Ising chain, with J₁, J₃, K, L and h

An infinite chain has spins σ = ±1. The energy is the sum over i of w = J₁σᵢ₋₁σᵢ + J₃σᵢ₋₃σᵢ + Kσᵢ₋₂σᵢ₋₁σᵢ + Lσᵢ₋₄σᵢ₋₃σᵢ₋₁σᵢ − hσᵢ. Bound the least energy per site, E₀, over all sequences, for (J₁, J₃, K, L, h) = (1, 1, −2, 2, 1), (6, 3, −8, 4, 5) and (4, −2, −1, 2, 1).

A sequence is a walk v → v′ on 16 states, the last four symbols, and w(x) is the cost of appending x. For any function u, u(v′) − u(v) telescopes, so E₀ ≥ min [w + u(v′) − u(v)] over all steps. Any cycle's mean cost is an upper bound, and the best u reaches the minimum mean cycle.

For (1, 1, −2, 2, 1), no step is cheaper than appending + to −−−−, so E₀ ≥ −1 − 1 − 2 − 2 − 1 = −7. Let fₖ(v) = min [w + fₖ₋₁(v′)], with f₀ = 0, be the least cost of k steps from v.

v | w(+) | w(−) | f₁ | f₂ | f₃ | f₄ | f₅ | f₆ | f₇ | f₈ | f₉ | f₁₀
++++ | 1 | −1 | −1 | −2 | −7 | −8 | −9 | −10 | −13 | −16 | −17 | −20
+++− | −1 | 1 | −1 | −6 | −7 | −8 | −9 | −12 | −15 | −16 | −19 | −22
++−+ | 5 | −5 | −5 | −6 | −7 | −8 | −11 | −14 | −15 | −18 | −21 | −22
++−− | −5 | 5 | −5 | −6 | −7 | −10 | −13 | −14 | −17 | −18 | −21 | −22
+−++ | −5 | 5 | −5 | −8 | −9 | −10 | −15 | −16 | −17 | −18 | −21 | −24
+−+− | 1 | −1 | −1 | −2 | −3 | −6 | −9 | −10 | −13 | −16 | −17 | −18
+−−+ | −1 | 1 | −1 | −2 | −5 | −8 | −9 | −12 | −13 | −16 | −17 | −20
+−−− | −3 | 3 | −3 | −6 | −9 | −10 | −13 | −16 | −17 | −18 | −23 | −24
−+++ | −3 | 3 | −3 | −4 | −5 | −10 | −11 | −12 | −13 | −16 | −19 | −20
−++− | 3 | −3 | −3 | −8 | −9 | −10 | −13 | −16 | −17 | −20 | −21 | −24
−+−+ | 1 | −1 | −1 | −4 | −7 | −8 | −9 | −14 | −15 | −16 | −17 | −20
−+−− | −1 | 1 | −1 | −2 | −5 | −8 | −9 | −12 | −15 | −16 | −17 | −22
−−++ | −1 | 1 | −1 | −4 | −7 | −8 | −11 | −12 | −15 | −16 | −19 | −20
−−+− | −3 | 3 | −3 | −4 | −7 | −10 | −11 | −12 | −17 | −18 | −19 | −20
−−−+ | 3 | −3 | −3 | −6 | −7 | −10 | −13 | −14 | −15 | −20 | −21 | −22
−−−− | −7 | 7 | −7 | −10 | −13 | −14 | −17 | −20 | −21 | −22 | −27 | −28

Cutting the walk into free pieces of k steps gives E₀ ≥ min fₖ/k = −7, −5, −13/3, −7/2, −17/5, −10/3, −3, −11/4, −3, −14/5. Karp's algorithm finds the cycle (++++−+−−−+−), which gives E₀ ≤ −23/11, leaving gaps of 54%, 32%, 25%, 16%, 14%, 14%, 10%, 7.3%, 10%, 7.8%. Gaps are relative to the full range of the energy per site, from the minimum to the maximum mean cycle, 100/11. Take u = min [fₖ + (23/11)k] over k = 0 to 10. Then no excess Δ = w + u(v′) − u(v) + 23/11 is negative:

v | u | Δ(+) | Δ(−)
++++ | −8/11 | 34/11 | 0
+++− | −20/11 | 0 | 2
++−+ | −32/11 | 60/11 | 0
++−− | −32/11 | 0 | 64/11
+−++ | −50/11 | 0 | 86/11
+−+− | 0 | 18/11 | 0
+−−+ | 0 | 4/11 | 8/11
+−−− | −46/11 | 0 | 12/11
−+++ | −18/11 | 0 | 54/11
−++− | −42/11 | 6 | 0
−+−+ | −16/11 | 0 | 28/11
−+−− | −12/11 | 24/11 | 0
−−++ | −8/11 | 2/11 | 0
−−+− | −26/11 | 0 | 70/11
−−−+ | −36/11 | 84/11 | 0
−−−− | −90/11 | 0 | 100/11

Δ vanishes along −−+− → −+−+ → +−++ → −+++ → ++++ → +++− → ++−+ → +−+− → −+−− → +−−− → −−−+ → −−+−, which repeats (++++−+−−−+−), so E₀ = (K − J₁ − J₃ − 9L − h)/11 = −23/11. No other cycle ties. A cheapest fault, …(++++−+−−−+−) ++++−+−−−−+− (++++−+−−−+−)…, pays 12/11 on +−−− → −−−−. Now vary K alone. As E₀ is concave, certificates at the crossings and limits (not shown) prove the whole table.

a ground state | E₀ | range
(+) | 3 + K | K ≤ −7
(+−+−−) | (1 + 3K)/5 | −7 ≤ K ≤ −9/2
(++++−−) | (K − 3)/3 | −9/2 ≤ K ≤ −15/4
(++++−+−−−+−) | (K − 21)/11 | −15/4 ≤ K ≤ −1
(++++−+−) | (−15 − K)/7 | −1 ≤ K ≤ 5/2
(+++−+−) | (−5 − K)/3 | 5/2 ≤ K ≤ 11/2
(++−+−) | (−1 − 3K)/5 | 11/2 ≤ K ≤ 19/3
(++−) | (7 − 3K)/3 | K ≥ 19/3

For (6, 3, −8, 4, 5), no step is cheaper than appending + to −−−−, so E₀ ≥ −6 − 3 − 8 − 4 − 5 = −26.

v | w(+) | w(−) | f₁ | f₂ | f₃ | f₄ | f₅
++++ | 0 | 0 | 0 | −4 | −20 | −22 | −30
+++− | −4 | 4 | −4 | −20 | −22 | −30 | −36
++−+ | 16 | −16 | −16 | −18 | −26 | −28 | −38
++−− | −20 | 20 | −20 | −22 | −32 | −40 | −42
+−++ | −14 | 14 | −14 | −22 | −22 | −26 | −42
+−+− | −2 | 2 | −2 | −10 | −12 | −22 | −30
+−−+ | 2 | −2 | −2 | −12 | −20 | −22 | −30
+−−− | −18 | 18 | −18 | −28 | −38 | −46 | −48
−+++ | −8 | 8 | −8 | −8 | −12 | −28 | −30
−++− | 4 | −4 | −4 | −24 | −26 | −36 | −44
−+−+ | 8 | −8 | −8 | −10 | −18 | −20 | −30
−+−− | −12 | 12 | −12 | −14 | −24 | −32 | −34
−−++ | −6 | 6 | −6 | −14 | −18 | −20 | −34
−−+− | −10 | 10 | −10 | −18 | −20 | −28 | −30
−−−+ | 10 | −10 | −10 | −20 | −28 | −30 | −38
−−−− | −26 | 26 | −26 | −36 | −46 | −54 | −56

So E₀ ≥ min fₖ/k = −26, −18, −46/3, −27/2, −56/5. Karp's algorithm finds the cycle (+−+−−), which gives E₀ ≤ −6, leaving gaps of 63%, 38%, 29%, 23%, 16%. Gaps are relative to the full range, 32. Take u = min [fₖ + 6k] over k = 0 to 5. Then no excess Δ = w + u(v′) − u(v) + 6 is negative:

v | u | Δ(+) | Δ(−)
++++ | −2 | 6 | 0
+++− | −8 | 0 | 2
++−+ | −10 | 20 | 0
++−− | −16 | 0 | 20
+−++ | −12 | 0 | 18
+−+− | 0 | 2 | 0
+−−+ | −2 | 6 | 0
+−−− | −22 | 0 | 16
−+++ | −4 | 0 | 10
−++− | −14 | 14 | 0
−+−+ | −2 | 4 | 0
−+−− | −8 | 0 | 4
−−++ | −4 | 0 | 2
−−+− | −6 | 0 | 14
−−−+ | −10 | 22 | 0
−−−− | −30 | 0 | 32

Δ vanishes along −+−− → +−−+ → −−+− → −+−+ → +−+− → −+−−, which repeats (+−+−−), so E₀ = (J₃ + 3K + L + h − 3J₁)/5 = −6. No other cycle ties. A cheapest fault, …(+−+−−) +−+−+−− (+−+−−)…, pays 2 on +−+− → −+−+. Now vary h ≥ 0 alone.

a ground state | E₀ | range
(+−+−−) | (h − 35)/5 | 0 ≤ h ≤ 6
(++++−+−−+−) | (−23 − h)/5 | 6 ≤ h ≤ 7
(++++−+−) | (−21 − 3h)/7 | 7 ≤ h ≤ 14
(+) | 5 − h | h ≥ 14

For (4, −2, −1, 2, 1), no step is cheaper than appending + to ++−−, so E₀ ≥ −4 − 2 − 1 − 2 − 1 = −10.

v | w(+) | w(−) | f₁ | f₂ | f₃ | f₄ | f₅ | f₆ | f₇ | f₈
++++ | 2 | −2 | −2 | −10 | −14 | −14 | −20 | −24 | −28 | −28
+++− | −8 | 8 | −8 | −12 | −12 | −18 | −22 | −26 | −26 | −28
++−+ | 4 | −4 | −4 | −4 | −10 | −14 | −18 | −18 | −20 | −24
++−− | −10 | 10 | −10 | −14 | −18 | −18 | −20 | −24 | −28 | −32
+−++ | 2 | −2 | −2 | −6 | −10 | −12 | −16 | −20 | −24 | −24
+−+− | 0 | 0 | 0 | −6 | −10 | −14 | −14 | −16 | −20 | −24
+−−+ | 4 | −4 | −4 | −8 | −8 | −10 | −14 | −18 | −22 | −24
+−−− | −2 | 2 | −2 | −10 | −14 | −16 | −16 | −20 | −24 | −28
−+++ | −2 | 2 | −2 | −6 | −12 | −16 | −16 | −22 | −26 | −30
−++− | −4 | 4 | −4 | −8 | −10 | −14 | −18 | −22 | −22 | −24
−+−+ | 0 | 0 | 0 | −2 | −6 | −10 | −14 | −16 | −20 | −24
−+−− | −6 | 6 | −6 | −10 | −14 | −14 | −16 | −20 | −24 | −28
−−++ | 6 | −6 | −6 | −10 | −14 | −16 | −20 | −24 | −28 | −28
−−+− | −4 | 4 | −4 | −4 | −6 | −10 | −14 | −18 | −20 | −24
−−−+ | 8 | −8 | −8 | −12 | −12 | −14 | −18 | −22 | −26 | −28
−−−− | −6 | 6 | −6 | −14 | −18 | −18 | −20 | −24 | −28 | −32

So E₀ ≥ min fₖ/k = −10, −7, −6, −9/2, −22/5, −13/3, −4, −4. Karp's algorithm finds the cycle (++−+−−+−), which gives E₀ ≤ −3, leaving gaps of 78%, 44%, 33%, 17%, 16%, 15%, 11%, 11%. Gaps are relative to the full range, 9. Take u = min [fₖ + 3k] over k = 0 to 8. Then no excess Δ = w + u(v′) − u(v) + 3 is negative:

v | u | Δ(+) | Δ(−)
++++ | −7 | 5 | 0
+++− | −8 | 0 | 10
++−+ | −3 | 7 | 0
++−− | −9 | 0 | 17
+−++ | −3 | 2 | 0
+−+− | −2 | 5 | 0
+−−+ | −2 | 2 | 0
+−−− | −5 | 0 | 1
−+++ | −6 | 0 | 3
−++− | −4 | 0 | 2
−+−+ | 0 | 0 | 1
−+−− | −5 | 0 | 9
−−++ | −7 | 10 | 0
−−+− | −1 | 0 | 3
−−−+ | −6 | 10 | 0
−−−− | −9 | 0 | 9

Δ vanishes along −−+− → −+−+ → +−++ → −++− → ++−+ → +−+− → −+−− → +−−+ → −−+−, which repeats (++−+−−+−), so E₀ = (J₃ − J₁)/2 = −3. No other cycle ties. A cheapest fault, …(++−+−−+−) +−−+− (++−+−−+−)…, pays 1 on −+−+ → +−+−. Now vary h ≥ 0 alone.

a ground state | E₀ | range
(++−+−−+−) | −3 | 0 ≤ h ≤ 2
(++++−+−−+−) | (−13 − h)/5 | 2 ≤ h ≤ 9/2
(++++−+−) | (−11 − 3h)/7 | 9/2 ≤ h ≤ 17/3
(++++−) | (−3 − 3h)/5 | 17/3 ≤ h ≤ 9
(+) | 3 − h | h ≥ 9